Order of two Bloch levels at X in a simple cubic lattice with space group Pm3̄m

A particle in the infinite continuum has H = −∇² + V, with

V = −0.2 C₁ + 0.3 C₂ − 0.1 C₃
C₁ = cos x + cos y + cos z
C₂ = cos x cos y cos z
C₃ = cos 2x cos y + cos 2x cos z + cyclic

Lengths are in units of a/2π and energies of (2πħ/a)²/2m, for a cube of side a. Reciprocal vectors G = (h, j, l) have integer entries, and |G|² = h² + j² + l².

At Bloch vector k = (1/2, 0, 0), sector A is even under (x, y, z) → (−x, y, z), (x, −y, z) and (x, z, y). Sector B is even under (x, −z, −y), and odd under (−x, y, z) and (−x, y, −z). Bound their lowest levels, E_A and E_B, and Δ = E_B − E_A. “+ cyclic” adds the two images, under x → y → z → x, of all the terms before it in its sum.

Bounds are rounded outwards (lower ones down, upper ones up), and each term in a sum's upper bound is rounded up. Percentages and bounds on Δ come from the printed numbers.

Term by term V ≥ −(0.2×3 + 0.3×1 + 0.1×6) = −1.5, and subdividing the cell proves V ≥ v = −0.901.

Sector A has symmetrized waves of kinetic energy 0.25, 1.25, 2.25, …, of which ten are needed.

function | kinetic energy t | mean square
f₁ = cos(x/2) | 0.25 | 1/2
f₂ = cos(x/2) cos y + cos(x/2) cos z | 1.25 | 1/2
f₃ = cos(3x/2) | 2.25 | 1/2
f₄ = cos(x/2) cos y cos z | 2.25 | 1/8
f₅ = cos(3x/2) cos y + cos(3x/2) cos z | 3.25 | 1/2
f₆ = cos(3x/2) cos y cos z | 4.25 | 1/8
f₇ = cos(x/2) cos 2y + cos(x/2) cos 2z | 4.25 | 1/2
f₈ = cos(x/2) cos 2y cos z + cos(x/2) cos y cos 2z | 5.25 | 1/4
f₉ = cos(3x/2) cos 2y + cos(3x/2) cos 2z | 6.25 | 1/2
f₁₀ = cos(5x/2) cos y + cos(5x/2) cos z | 7.25 | 1/2

C₁f₁ = (1/2) f₁ + f₂ + (1/2) f₃
C₂f₁ = (1/2) f₄ + (1/2) f₆
C₃f₁ = (1/2) f₅ + (1/2) f₇ + f₈ + (1/2) f₉ + (1/2) f₁₀
Vf₁ = −0.1 f₁ − 0.2 f₂ − 0.1 f₃ + 0.15 f₄ − 0.05 f₅ + 0.15 f₆ − 0.05 f₇ − 0.1 f₈ − 0.05 f₉ − 0.05 f₁₀

So f₁ has energy θ = 0.25 − 0.1 = 0.15, and squared couplings (after normalization) w₂ = 0.2² = 0.04, w₃ = 0.1² = 0.01, w₄ = 0.15²/4 = 0.005625, w₅ = 0.05² = 0.0025, w₆ = 0.15²/4 = 0.005625, w₇ = 0.05² = 0.0025, w₈ = 0.1²/2 = 0.005, w₉ = 0.05² = 0.0025 and w₁₀ = 0.05² = 0.0025. Orthogonal to f₁, H ≥ t + v ≥ 1.25 − 0.901 = 0.349. By the Schur complement, any E below 0.349 with Σ w/(t + v − E) ≤ θ − E is a lower bound. At E = 0.01 the sum is 0.04/0.339 + 0.015625/1.339 + 0.0025/2.339 + 0.008125/3.339 + 0.005/4.339 + 0.0025/5.339 + 0.0025/6.339 ≤ 0.118 + 0.012 + 0.002 + 0.003 + 0.002 + 0.001 + 0.001 = 0.139, and θ − E = 0.14, so E_A ≥ 0.01. Temple's inequality, with variance Σw = 0.07625 and the second level at least 0.349, gives 0.15 − 0.07625/0.199 ≥ −0.24. V averages −0.05 in f₂, so f₁ + u f₂ has energy (0.15 − 0.4 u + 1.2 u²)/(1 + u²), and u = 0.18 gives E_A ≤ 0.12.

Sector B starts at t = 0.25, 1.25, 2.25, …, of which ten are needed.

function | t | mean square
g₁ = sin(x/2) | 0.25 | 1/2
g₂ = sin(x/2) cos y + sin(x/2) cos z | 1.25 | 1/2
g₃ = sin(3x/2) | 2.25 | 1/2
g₄ = sin(x/2) cos y cos z | 2.25 | 1/8
g₅ = sin(3x/2) cos y + sin(3x/2) cos z | 3.25 | 1/2
g₆ = sin(3x/2) cos y cos z | 4.25 | 1/8
g₇ = sin(x/2) cos 2y + sin(x/2) cos 2z | 4.25 | 1/2
g₈ = sin(x/2) cos 2y cos z + sin(x/2) cos y cos 2z | 5.25 | 1/4
g₉ = sin(3x/2) cos 2y + sin(3x/2) cos 2z | 6.25 | 1/2
g₁₀ = sin(5x/2) cos y + sin(5x/2) cos z | 7.25 | 1/2

C₁g₁ = −(1/2) g₁ + g₂ + (1/2) g₃
C₂g₁ = −(1/2) g₄ + (1/2) g₆
C₃g₁ = −(1/2) g₅ − (1/2) g₇ + g₈ + (1/2) g₉ + (1/2) g₁₀
Vg₁ = 0.1 g₁ − 0.2 g₂ − 0.1 g₃ − 0.15 g₄ + 0.05 g₅ + 0.15 g₆ + 0.05 g₇ − 0.1 g₈ − 0.05 g₉ − 0.05 g₁₀

Here θ = 0.25 + 0.1 = 0.35, and w₂ = 0.2² = 0.04, w₃ = 0.1² = 0.01, w₄ = 0.15²/4 = 0.005625, w₅ = 0.05² = 0.0025, w₆ = 0.15²/4 = 0.005625, w₇ = 0.05² = 0.0025, w₈ = 0.1²/2 = 0.005, w₉ = 0.05² = 0.0025 and w₁₀ = 0.05² = 0.0025. E must stay below 1.25 − 0.901 = 0.349. At E = 0.13 the sum is 0.04/0.219 + 0.015625/1.219 + 0.0025/2.219 + 0.008125/3.219 + 0.005/4.219 + 0.0025/5.219 + 0.0025/6.219 ≤ 0.183 + 0.013 + 0.002 + 0.003 + 0.002 + 0.001 + 0.001 = 0.205, and θ − E = 0.22, so E_B ≥ 0.13. Temple fails, as 0.349 ≤ θ. V averages 0.05 in g₂, so g₁ + u g₂ has energy (0.35 − 0.4 u + 1.3 u²)/(1 + u²), and u = 0.2 gives E_B ≤ 0.31.

So far 0.01 ≤ Δ ≤ 0.3, which already puts A lower. Now let P project on a sector's n functions of least kinetic energy, listed above or not. Ritz's upper bound ignores the rest. Schur's lower bound keeps the couplings to them, but lowers V to −0.901 among them. Aronszajn's lowers W = V + 0.901 ≥ 0 to WP(PWP)⁻¹PW, and also bounds the second level, which Temple's inequality needs.

sector | n | Ritz (upper) | Schur | Aronszajn | Temple | (upper − best lower)/splitting | time
A | 1 | 0.15 | 0.01 | 0.02 | −0.07 | 67% | 6 ms
A | 4 | 0.1073 | 0.0999 | 0.1001 | 0.0831 | 3.7% | 7 ms
A | 10 | 0.10177 | 0.10130 | 0.10131 | 0.09897 | 0.24% | 7 ms
A | 22 | 0.1013625 | 0.1013611 | 0.1013611 | 0.1013453 | 0.00072% | 8 ms
B | 1 | 0.35 | 0.13 | 0.16 | −0.03 | 98% | 5 ms
B | 4 | 0.2988 | 0.2937 | 0.2938 | 0.2797 | 2.6% | 5 ms
B | 10 | 0.29514 | 0.29463 | 0.29464 | 0.29193 | 0.26% | 6 ms
B | 22 | 0.2946961 | 0.2946947 | 0.2946947 | 0.2946782 | 0.00072% | 7 ms

Hence 0.1933322 ≤ Δ ≤ 0.1933350, and A is lower. Among all the levels at this k (uncertified), E_A is band 1 and E_B is band 2.

First-order perturbation theory gives Δ = 0.2. Second order gives 0.15 − 0.04/1 − 0.015625/2 − 0.0025/3 − 0.008125/4 − 0.005/5 − 0.0025/6 − 0.0025/7 ≈ 0.0975 for A, which is provably too low, by about 2.0% of |Δ|. For B it gives 0.35 − 0.04/1 − 0.015625/2 − 0.0025/3 − 0.008125/4 − 0.005/5 − 0.0025/6 − 0.0025/7 ≈ 0.2975, which is provably too high, by about 1.5% of |Δ|.

Against E_B ≈ 0.2946948 (from a more precise calculation), at n = 10 the Ritz value, 0.2951380, is 0.0004432 too high and the Schur bound, 0.2946364, is 0.0000584 too low. The omitted part of the state has mean kinetic energy 7.4 and mean potential −0.09 (uncertified), where the bound assumes −0.901. Giving every omitted function the least of their kinetic energies, 7.25, makes the Schur bound 0.2946186, which multiplies its error by 1.3. Using the floor −1.5 instead makes the Schur bound 0.2945828, which multiplies its error by 1.9.